Weighted clusters for the transverse-field Ising ferromagnet on the ruby lattice with the short diagonals of its hexagons, J = (−1, −1, −1), h = 4

Spins 1/2 with Pauli matrices X, Y, Z sit on the infinite ruby lattice with the short diagonals of its hexagons. Its 2D cell has six sites (A1 to A6), and A2(1,0) is A2 shifted by (1,0) cells. Each cell's 18 bonds form three symmetry classes:
class 1, J₁ = −1: A1–A2(1,0), A1–A4(1,−1), A2–A4(0,−1), A3–A5(0,−1), A3–A6(1,−1), A5–A6(1,0) (making triangles)
class 2, J₂ = −1: A1–A3, A1–A5, A2–A3, A2–A6, A4–A5, A4–A6 (making hexagons)
class 3, J₃ = −1: A1–A2, A1–A4, A2–A4, A3–A5, A3–A6, A5–A6 (short diagonals, making triangles)
H = Σ J ZᵢZⱼ − h Σ Xᵢ counts each bond once, with h = 4. Bound the ground-state energy per site, e.

Bounds are rounded outwards (lower ones down, upper ones up). Unless stated otherwise, gaps and percentages come from the printed numbers.

Let z₁, z₂, z₃ be the means of ⟨ZZ⟩ over each class and x that of ⟨X⟩ over the sites. Then e = −z₁ − z₂ − z₃ − 4x. A site's X term anticommutes with its half of its bonds, of norm 3. Their squares add, so e ≥ −√(4² + 3²) ≥ −5.0000.

Any state bounds e from above. These repeat a unit along the given cell vectors, perhaps with commuting or disjoint gates on top, so that interval arithmetic can evaluate them on the infinite lattice.
optimized unit | repeated by | e ≤
six unentangled spins | (1,0) (0,1) | −4.3333
six spins with 18 commuting gates exp(−iθSᶻSᶻ), one a bond, in local axes | (1,0) (0,1) | −4.3663
two 12-site clusters | (2,−2) (1,1) | −4.3587
two 12-site clusters joined by eight 3-site gates | (2,0) (0,2) | −4.3699

For Anderson's cluster bound, spread one cell's total couplings, −6 for z₁, −6 for z₂, −6 for z₃ and −24 for x, over the matching terms in a cluster, to make an operator W. Averaged over its symmetry copies, ⟨W⟩ = 6e in the ground state, so e ≥ λ/6 for its lowest eigenvalue λ. The weights can be tuned, and other terms added with weights that cancel over equivalent places, since neither changes that average. These are five of 37 clusters tried with tuned weights, each the best trade-off of bound and simplicity in its size range, except III, picked as a weaker contrast:
I, A1 with its six neighbours: A1, A2(1,0), A4(1,−1), A3, A5, A2, A4
II, A1 with its six neighbours and two further sites: A1, A2(1,0), A4(1,−1), A3, A5, A2, A4, A3(0,1), A5(0,−1)
III, a class-1 triangle with six of its twelve neighbours: A1, A2(1,0), A4(1,−1), A3, A5, A3(1,0), A6(1,0), A5(1,−1), A6(1,−1)
IV, a class-1 bond with its nine neighbours: A1, A2(1,0), A4(1,−1), A5, A6(1,0), A3, A3(1,0), A4, A4(1,0), A2, A1(1,0)
V, a class-3 triangle with its nine neighbours: A1, A2, A4, A3, A5, A6, A1(−1,0), A2(1,0), A2(0,1), A4(0,−1), A1(−1,1), A4(1,−1)

The table has certified lower bounds on e, with the number of free weights in brackets. The gap is from a row's best bound to the best trial state's energy, relative to that energy's magnitude, 4.3699.
cluster | sites | bonds by class | equal weights | tuned weights | added pair terms | added three-site terms | gap | seconds
I | 7 | 3+4+4 | −4.5634 | −4.4607 (7) | −4.4602 (15) | −4.4601 (40) | 2.1% | 0.4
II | 9 | 5+4+4 | −4.6648 | −4.4393 (9) | −4.4283 (31) | −4.4277 (128) | 1.3% | 19
III | 9 | 6+6+3 | −4.5027 | −4.4992 (2) | −4.4956 (4) | −4.4946 (11) | 2.9% | 0.4
IV | 11 | 4+8+8 | −4.5405 | −4.4188 (13) | −4.4037 (53) | not run | 0.77% | 11
V | 12 | 9+6+6 | −4.6799 | −4.4083 (4) | −4.4034 (8) | not run | 0.77% | 4
On V, tuned weights close 88% of the gap from −4.6799 and added pair terms 1.6%. The 7 sites of I beat the 9 of III by 0.0345.

Number the sites of V from 1 to 12. Each row's terms share its weight evenly.
for | terms | equal weight | mean in a ground state of that W | tuned weight
z₁ | 1–8, 1–12, 2–7, 2–10, 3–9, 3–11 | −4 | 0.325 | −6.1
z₁ | 7–10, 8–12, 9–11 | −2 | 0.250 | 0.1
z₂ | 1–4, 1–5, 2–4, 2–6, 3–5, 3–6 | −6 | 0.715 | −6
z₃ | 1–2, 1–3, 2–3 | −3 | 0.728 | −5.3
z₃ | 4–5, 4–6, 5–6 | −3 | 0.703 | −0.7
x | 1, 2, 3 | −6 | 0.529 | −16.2
x | 4, 5, 6 | −6 | 0.565 | −4.7
x | 7, 8, 9, 10, 11, 12 | −12 | 0.927 | −3.1
Equal weights let x be 0.529 on site 1 but 0.927 on the equivalent site 7. Tuning gives these two terms the weights −5.4 and −0.52, and both means become 0.758 in a mixture of the tuned W's lowest states. With these rounded weights, interval Cholesky factorization proves W ≥ −26.4499, so e ≥ −4.4084. The table's −4.4083 comes from a separate certificate, with the weights tuned to seven decimals.

That optimum still tells apart operators that the lattice makes equivalent. Added terms equalize the sets (a) and (b) in turn, each the best of up to four tried, using two of the four further free weights.
set | added terms | mean just before its turn | weight
(a) | Y₁Y₈, Y₁Y₁₂, Y₂Y₁₀, Y₂Y₇, Y₃Y₉, Y₃Y₁₁ | −0.097 | −1
(a) | Y₇Y₁₀, Y₈Y₁₂, Y₉Y₁₁ | −0.076 | 1
(b) | Y₁Y₂, Y₁Y₃, Y₂Y₃ | −0.085 | −1
(b) | Y₄Y₅, Y₄Y₆, Y₅Y₆ | −0.067 | 1
The eight earlier weights are now −8, 2, −6, −7, 1, −19.7, −2.5, −1.8. With this rounding, W ≥ −26.4249, so e ≥ −4.4042, a gain of 0.0042. With unrounded weights, the two steps bring 61% and 39% of the gain. The table's −4.4034 comes from a separate certificate, with all eight free weights tuned to seven decimals.

The best lower bound is the table's entry for V with added pair terms, whose certificate isn't printed. So −4.4034 ≤ e ≤ −4.3699, which is 0.0366 to 0.0701 below the unentangled state's −4.3333. Quantum Monte Carlo on 864 sites at temperature 1/10 gives an uncertified −4.3710 ± 0.0012, 97% of the way from the lower bound to the upper.
uncertified mean | optimum of cluster V | best trial state | difference × coefficient in e
z₁ | 0.4620 | 0.5089 | −0.0469
z₂ | 0.4610 | 0.5155 | −0.0545
z₃ | 0.4551 | 0.5154 | −0.0603
x | 0.7563 | 0.7076 | 0.1948
The last column adds up to 0.0331, which differs from cluster V's gap of 0.0335 owing to rounding.

Retuning cluster IV, without added terms, at other values of h gives these bounds, beside its uncertified means:
h | e ≥ | z₁ | z₂ | z₃ | x
1 | −3.0836 | 0.97 | 0.97 | 0.97 | 0.17
2 | −3.3364 | 0.89 | 0.89 | 0.89 | 0.34
3 | −3.7698 | 0.72 | 0.72 | 0.72 | 0.53
5 | −5.2614 | 0.24 | 0.26 | 0.26 | 0.90
6 | −6.1896 | 0.16 | 0.17 | 0.17 | 0.95
8 | −8.1239 | 0.09 | 0.10 | 0.10 | 0.98
Used as a trial state at another h, the original ground state has energy e + (−x)(h − 4), which can't be below that row's bound. Since e ≤ −4.3699, h = 5 gives x ≤ (−5.2614 + 4.3699)/(−1) ≤ 0.892 and h = 3 gives x ≥ (−3.7698 + 4.3699)/1 ≥ 0.600.